Zero-point isotope shift between ⁶³Cu²⁷Al and ⁶⁵Cu²⁷Al

The ¹Σ⁺ state of ⁶³Cu²⁷Al, not rotating, is modelled in cm⁻¹ on the whole line by

H = −1.285437 d²/dx² + V, V = 14870y² + 200y³ + 1500y⁴ − 300y⁵, y = 1 − e⁻ˣ < 1.

Here x = 1.2(r − 2.39) for a bond length r in Å, and the reduced mass 18.88462 u gives the kinetic coefficient K = 1.285437. V was fitted to CCSD(T)/def2-TZVPP energies from 2.12 to 2.86 Å (rms error 1 cm⁻¹ about its unrounded minimum) and made to keep a single well outside that range; the rounded numbers define H.

For ⁶⁵Cu²⁷Al (reduced mass 19.06065 u) V is the same and K = 1.273565. With E(K) the lowest eigenvalue, bound Δ = E(1.285437) − E(1.273565), and the rms spread of r in ⁶³Cu²⁷Al. All claims are about this model, not about experiment.

Bounds, including derived ones and any figure marked "at least", are rounded outwards (lower ones down, upper ones up). Percentages of Δ come from the printed bounds, and ⟨V⟩ is the printed upper bound less the kinetic energy.

Sturm's theorem gives V ≥ 14878(y + 3.2×10⁻⁵)² − 0.035, a Morse curve, so at each K used below

E(K) ≥ 1.000032√(14878K) − K/4 − 0.035.

This is 137.9402 for ⁶³Cu²⁷Al and 137.3031 for ⁶⁵Cu²⁷Al. The state exp(−px − be⁻ˣ) has kinetic energy Kp/2. For ⁶³Cu²⁷Al, p = 107.21 and b = 107.7 give 68.905850 and ⟨V⟩ ≈ 69.128979, so E ≤ 138.034829, with energy variance 0.03667. For ⁶⁵Cu²⁷Al, p = 107.71 and b = 108.2 give 68.587843 and ⟨V⟩ ≈ 68.809094, so E ≤ 137.396937, with energy variance 0.03608. From V ≥ 14900y² − 1, the next levels are at least 411.2 and 409.3. Temple's inequality subtracts 0.03667/273.17 and 0.03608/271.90, leaving the lower bounds 138.034694 and 137.396804.

Subtracting gives 0.54 ≤ Δ ≤ 0.74 with the Morse bound. But H is linear in K, so E(K) is concave, and the slope Δ/0.011872 lies between those of chords reaching a distance h further out on either side, to fictitious masses. Errors in E are then multiplied by 0.011872/h, while curvature costs more as h grows. With h = 0.05, the Morse formula gives E(1.335437) ≥ 140.5917 and E(1.223565) ≥ 134.5863, so

(140.5917 − 138.034829)/0.05 ≤ Δ/0.011872 ≤ (137.396937 − 134.5863)/0.05, or 0.607 ≤ Δ ≤ 0.668.

The table repeats this with three grades of bound on E, each also calculated at the fictitious masses. The last multiplies the trial state by a sextic in y (5 ms per mass), which gives [138.0347875, 138.0347876] and [137.3968960, 137.3968961] for the two real ones.

Δ from | Morse | Temple | Temple, 7 functions
subtraction | [0.54, 0.74] | [0.63775, 0.63803] | [0.6378914, 0.6378916]
h = 0.6 | [0.57, 0.75] | [0.57, 0.75] | [0.57, 0.75]
h = 0.2 | [0.606, 0.672] | [0.613, 0.667] | [0.613, 0.667]
h = 0.05 | [0.607, 0.668] | [0.630, 0.646] | [0.630, 0.646]
h = 0.01 | [0.52, 0.76] | [0.6350, 0.6409] | [0.6351, 0.6407]
h = 0.003 | [0.26, 1.02] | [0.6354, 0.6403] | [0.6360, 0.6398]

With the Morse bound, chords at h = 0.05 narrow the width from 31% of Δ to 9.6%. With Temple's, subtraction (0.044% of Δ) beats the best chords (0.77%, at h = 0.003). With 7 functions, subtraction (3.1×10⁻⁵% of Δ) beats the best chords (0.60%, at h = 0.003). The table's best ends give 0.6378914 ≤ Δ ≤ 0.6378916 cm⁻¹. The harmonic rule √14870·(√1.285437 − √1.273565) = 0.639927 is too high by at least 0.0020; less the Morse term 0.011872/4 it is 0.636959, too low by at least 0.00093.

The slope dE/dK is ⟨−d²/dx²⟩. Chords to K = 1.285437 ± 0.001, with 11 functions, put it between 53.595 and 53.617, so Heisenberg's inequality gives Var x ≥ 1/(4·53.617). In the other direction, the sum rule Σₙ(Eₙ − E₀)|x₀ₙ|² = 1.285437 gives Var x ≤ 1.285437/(E₁ − E₀). From V ≥ 14900y² − 1, E₂ ≥ 682, and Lehmann's method with 10 functions proves E₁ − E₀ ≥ 274.373. Dividing by the scale 1.2 Å⁻¹, the rms spread of r in ⁶³Cu²⁷Al lies in [5.690, 5.704] pm. A grid solution has 5.697 pm, with 0.46% of the sum rule beyond n = 1 (both uncertified). The harmonic value 5.68184 pm is too low by at least 0.0081 pm.

Gaps and ratios use the printed bounds unless stated. Intermediate decimals and uncertified values are each rounded from full precision.